Bounds from closed walks for the attractive Hubbard model on the trimerized chain at n = 1

Spin-½ electrons move on an infinite one-dimensional lattice with sites A, B and C in each cell. Each cell's bonds, with the far end's cell offset in brackets, are of two types:
  α (in trimers): A–B, B–C, with t = 1
  β (between trimers): C–A(1), with t = 0.3
Each site has two bonds.

  H = −Σ_bonds t T_ij + Σ_sites U d_i,

with T_ij = Σ_σ (c†_iσ c_jσ + h.c.), n_i = n_i↑ + n_i↓ and d_i = n_i↑ n_i↓. Here U = −8. There is n = 1 electron per site, and e is the ground-state energy per site. What do closed walks prove about e and ⟨d⟩?

Bounds are rounded outwards (lower ones down, upper ones up), and quadrature weights so that they add up to 1. Gaps come from the printed bounds, as does the percentage after “at least”, which is rounded down.

The Langer–Mattis bound. The lattice is bipartite, so averaging over particle–hole conjugation makes every ⟨n_iσ⟩ = ½. Then b_iσ = (2n_i,−σ − 1)c_iσ has {b, b†} = 1 and ⟨{c, b†}⟩ = 0, so c and b obey Pauli's principle as two orbitals would. Since d = (c†b + b†c)/4 + n_σ/2, H is quadratic in them apart from U/4 per site, and a level ε of the hopping matrix gives the block [[ε, −1], [−1, 0]] for each spin. Filling the negative levels gives
  e ≥ −2 − avg √(ε² + 4),
where avg is the mean over that matrix's spectrum. The Fermi sea in a staggered potential ±Δ, averaged over its sign, has ⟨d_i⟩ = ¼ + m_i², m_i being its staggered shift of ⟨n_i↑⟩. With |U|m² ≥ 2Δm − Δ²/|U|,
  e ≤ −2 + Δ²/8 − avg √(ε² + Δ²).

At wave number k the levels solve ε³ − 2.09ε + 0.6 cos k = 0. Let w count the walks of j steps to each site, weighted by the product of their t. Then Σw², averaged over the start, is M_2j = avg ε^2j.
  From A (and likewise C), by j:
    1: 1 on B; 0.3 on C(−1). Σw² = 1.09.
    2: 1.09 on A; 1 on C; 0.3 on B(−1). Σw² = 2.2781.
    3: 2.09 on B; 0.627 on C(−1); 0.3 on A(−1), A(1). Σw² = 4.941229.
    4: 2.2781 on A; 2.18 on C; 0.927 on B(−1); 0.3 on B(1); 0.09 on C(−2). Σw² ≈ 10.900.
    5: 4.4581 on B; 1.61043 on C(−1); 0.954 on A(−1), A(1); 0.3 on C(1); 0.09 on B(−2). Σw² ≈ 24.386.
  From B, by j:
    1: 1 on A, C. Σw² = 2.
    2: 2 on B; 0.3 on C(−1), A(1). Σw² = 4.18.
    3: 2.09 on A, C; 0.3 on B(−1), B(1). Σw² = 8.9162.
    4: 4.18 on B; 0.927 on C(−1), A(1); 0.3 on A(−1), C(1). Σw² = 19.371058.
    5: 4.4581 on A, C; 1.227 on B(−1), B(1); 0.09 on C(−2), A(2). Σw² ≈ 42.777.
    6: 8.9162 on B; 2.56443 on C(−1), A(1); 1.254 on A(−1), C(1); 0.09 on B(−2), B(2). Σw² ≈ 95.812.
Carried on to j = 6, this gives M_2 = (2 × 1.09 + 2)/3 = 209/150, M_4 = (2 × 2.2781 + 4.18)/3 ≈ 2.9121, M_6 = (2 × 4.941229 + 8.9162)/3 ≈ 6.2662, M_8 ≈ 13.723, M_10 ≈ 30.517 and M_12 ≈ 68.758. Numbers marked ≈ are rounded from exact fractions, which the later steps use.

In x = ε², the square root has negative even derivatives and positive odd ones. So Gauss's quadrature overestimates its mean, and Radau's, with an extra node at x = 0, underestimates it.
  One Gauss node, at M_2: e ≥ −2 − √(209/150 + 4) ≥ −4.3224.
  One Radau node, at M_4/M_2 = 2.09 with weight M_2²/M_4 = 2/3, and Δ = 3.8: −2 + 1.805 − (1/3) × 3.8 − (2/3)√(2.09 + 14.44) gives e ≤ −4.1721.
More nodes are zeros of the orthogonal polynomials P_(j+1) = εP_j − a_j P_(j−1), with a_j = 209/150, 209/300, 8100/43681, ≈1.2079, 209/300, ≈0.10695. An equation with ≈ has rounded coefficients, and the nodes solve the exact one. Each sum is of weight × square root, and its bound is certified from unrounded values.
  Gauss, to M_6: x² − 2.2754x + 0.25837 ≈ 0 at 0.11986 and 2.15557; 0.37443 × 2.02974 + 0.62557 × 2.48104 ≈ 2.31206, so e ≥ −4.3121.
  Radau, to M_8, Δ = 3.8: x² − 3.4833x + 2.7829 ≈ 0 at 1.24114 and 2.24219; 0.30239 × 3.80000 + 0.17067 × 3.95994 + 0.52694 × 4.08438 ≈ 3.97715, so e ≤ −4.1721.
  Gauss, to M_10: 10000x³ − 41800x² + 43681x − 1800 = 0 at 0.04296, 1.77121 and 2.36583; 0.33334 × 2.01071 + 0.33333 × 2.40233 + 0.33333 × 2.52306 ≈ 2.31203, so e ≥ −4.3121.
  Radau, to M_12, Δ = 3.8: x³ − 4.287x² + 4.7406x − 0.47763 ≈ 0 at 0.11175, 1.79775 and 2.37745; 0.18843 × 3.80000 + 0.14747 × 3.81468 + 0.34848 × 4.02961 + 0.31562 × 4.10091 ≈ 3.97715, so e ≤ −4.1721.
Walks of 16, 24 or 32 steps give −4.3121 ≤ e ≤ −4.1721, in <0.1 s. By Radau's rule the lower formula is at most −4.3120.

Anderson's bound instead spreads one cell of H − μN over equivalent terms of an operator h on the sites A0 B0 C0 A1 B1 C1, numbered from 1, and takes its lowest level over all particle numbers. Sites are named by position, so B1 is site B of cell 1. The best weights, at μ = −4, round to
  h = −0.8(T_12 + T_56)/2 − 1.2(T_23 + T_45)/2 − 0.3 T_34 − 3.7(d_1 + d_6)/2 − 12.3(d_3 + d_4)/2 − 8(d_2 + d_5)/2 + 1.85(n_1 + n_6)/2 + 6.15(n_3 + n_4)/2 + 4(n_2 + n_5)/2.
With 0, 1, 2, … electrons the lowest levels are about 0.00, 0.77, −0.37, 0.40, −0.729, 0.14, −0.746, 0.14, −0.729, 0.40, −0.37, 0.77, 0.00. The proved minimum gives e ≥ [−0.7464 − 4 × 3]/3 = −4.2488.
Below, U varies, and the best bounds' gap is relative to U/2 minus the upper bound.
U | Langer–Mattis | cluster | upper bound | gap
−2 | −1.6934 | −1.6531 | −1.5690 | 15%
−4 | −2.5069 | −2.4370 | −2.3322 | 32%
−8 | −4.3121 | −4.2488 | −4.1721 | 45%
−16 | −8.1689 | −8.1297 | −8.0868 | 49%
−32 | −16.0864 | −16.0656 | −16.0434 | 51%
The cluster is better in every row. At large |U| the two formulas tend to U/2 − (209/75)/|U| and U/2 − (209/150)/|U|.

At U = −8, a matrix-product state of bond dimension 100 improves the upper bound to −4.2428, so at least 50% of the gap between the two 32-step bounds lies on the upper side. Thus −4.2488 ≤ e ≤ −4.2428. The lower bound comes from the cluster, as worked above. Since e is concave in U with slope ⟨d⟩, the chord to U = −4 gives ⟨d⟩ ≥ (−2.4370 + 4.2428)/4 ≥ 0.451, and that to U = −16 gives ⟨d⟩ ≤ (−4.2428 + 8.1297)/8 ≤ 0.486. Uncertified, the lower formula's slope is 0.468, and the best trial state has 0.473.